A lower bound from overlapping impurity models for a ring of 8 sites in the Hubbard model

The eight sites have one orbital each, and the eight bonds are 1–2–…–8 and 1–8. The Hamiltonian is H = −t Σ hᵢⱼ + U Σ nᵢ↑nᵢ↓, where hᵢⱼ = Σσ (c†ᵢσ cⱼσ + h.c.) hops along a bond. Here t = 1 and U = 1, so energies are in units of t.

We bound E₀, the lowest energy of this finite lattice model with six electrons, by writing H as small impurity models plus free electrons.

Bounds are rounded outwards (lower ones down, upper ones up). Gaps and their percentages come from the printed numbers.

The one-electron levels are ±2, ±1.414 (twice) and 0 (twice), so six free electrons close a shell below a gap of 1.414. The best determinant found gives −8.5318 and a Lanczos vector of spin 0 over 3136 determinants gives E₀ ≤ −8.6416. The difference, 0.1098, serves as the correlation energy.

Let P be the spin-summed density matrix of free electrons at a temperature τ. For τ = 0.3, the best of seven tried for single sites, the chemical potential is −0.70 and the occupations, each rounded from its full value, are 1.97, 1.83 (×2), 0.18 (×2) and under 0.01 (×3). In P, site i is tied to just one other orbital, its bath fᵢ ∝ Σ Pᵢⱼcⱼ over j ≠ i. Since n↑n↓ = 0.5(n − 1)² + 0.5(n − 1), we take from H, for each site, the two-orbital piece 0.5(nᵢ − 1)² − vΣσ(c†ᵢσfᵢσ + h.c.) + a(nᵢ − 1) + b(Σσ f†ᵢσfᵢσ − 1), with fᵢ normalized. What remains has no interaction, and the lowest energies of all the parts add up to a lower bound, although the fᵢ overlap. A piece's lowest energy is taken over all electron numbers. Below, fᵢ is row i of 100P, rounded and without its smallest entries, for the first of the equivalent sites; v, a and b are tuned; and the slack is the piece's mean in the symmetry-averaged trial state less its bound.

sites | fᵢ ∝ | v | a | b | energy ≥ | slack
1, 2, 3, 4, 5, 6, 7, 8 | 57c₂ + 57c₈ + 20c₃ + 20c₇ − 17c₅ − 8c₄ − 8c₆ | 0.48 | 0.76 | 0.36 | −0.7926 | 0.012

The 8 pieces add up to at least −6.3408. H's one-body matrix less theirs has eigenvalues e = −2.1207, −1.5373 (twice), −1.5346 (twice), −0.4266 (twice) and 0.1578, and the remainder is Σ e(n − 1) over those orbitals, plus (U/2)(6 − 8) = −1. With 6 electrons Σ e(n − 1) is at least −1.431, so E₀ ≥ −1 − 1.431 − 6.3408 = −8.7718. The 8 pieces' slacks add up to 0.096, which is 74% of the 0.1302 between this and the upper bound. The pieces take so much hopping that the gap at the Fermi level shrinks from 1.414 to almost nothing in the remainder.

With P unrounded, τ sets how far the baths reach. A piece can also be a bond with its baths (orthogonalized to it and each other), any one-body terms and tuned shares of U. Each bound is found and verified in about 0.04 s for sites and 0.08 s for bonds, and gaps are shares of the correlation energy.

τ | neighbours' share of Σ Pᵢⱼ², i ≠ j | E₀ ≥ from 8 sites | gap | E₀ ≥ from 8 bonds | gap
0.1 | 78% | −8.7686 | 116% | −8.7087 | 61%
0.2 | 80% | −8.7625 | 110% | −8.7038 | 57%
0.3 | 84% | −8.7567 | 105% | −8.6956 | 49%
0.5 | 92% | −8.7723 | 119% | −8.6998 | 53%
0.7 | 96% | −8.8058 | 150% | −8.7316 | 82%
1 | 98% | −8.8453 | 186% | −8.7646 | 112%
2 | 99.6% | −8.8785 | 216% | −8.8035 | 147%

At τ = 0.3, the 8 connected triples with their baths (up to six orbitals, 2.5 s) give E₀ ≥ −8.6493, a gap of 7.0%. Without baths, the bounds and gaps are −9.6574 (925%) for sites, −9.3641 (658%) for bonds, −8.8737 (211%) for triples and −8.8299 (171%) for connected sets of four. At best, −8.6493 ≤ E₀ ≤ −8.6416. At other U, the best of those temperatures give:

U | best determinant | E₀ ≤ | τ | E₀ ≥ from sites | gap | τ | E₀ ≥ from bonds | gap
0.5 | −9.0943 | −9.1224 | 0.2 | −9.1547 | 115% | 0.2 | −9.1394 | 60%
2 | −7.406 | −7.826 | 0.7 | −8.119 | 70% | 0.5 | −7.950 | 30%
4 | −5.347 | −6.672 | 0.7 | −7.398 | 55% | 0.7 | −6.980 | 23%
8 | −3.863 | −5.492 | 1 | −6.833 | 82% | 0.7 | −6.033 | 33%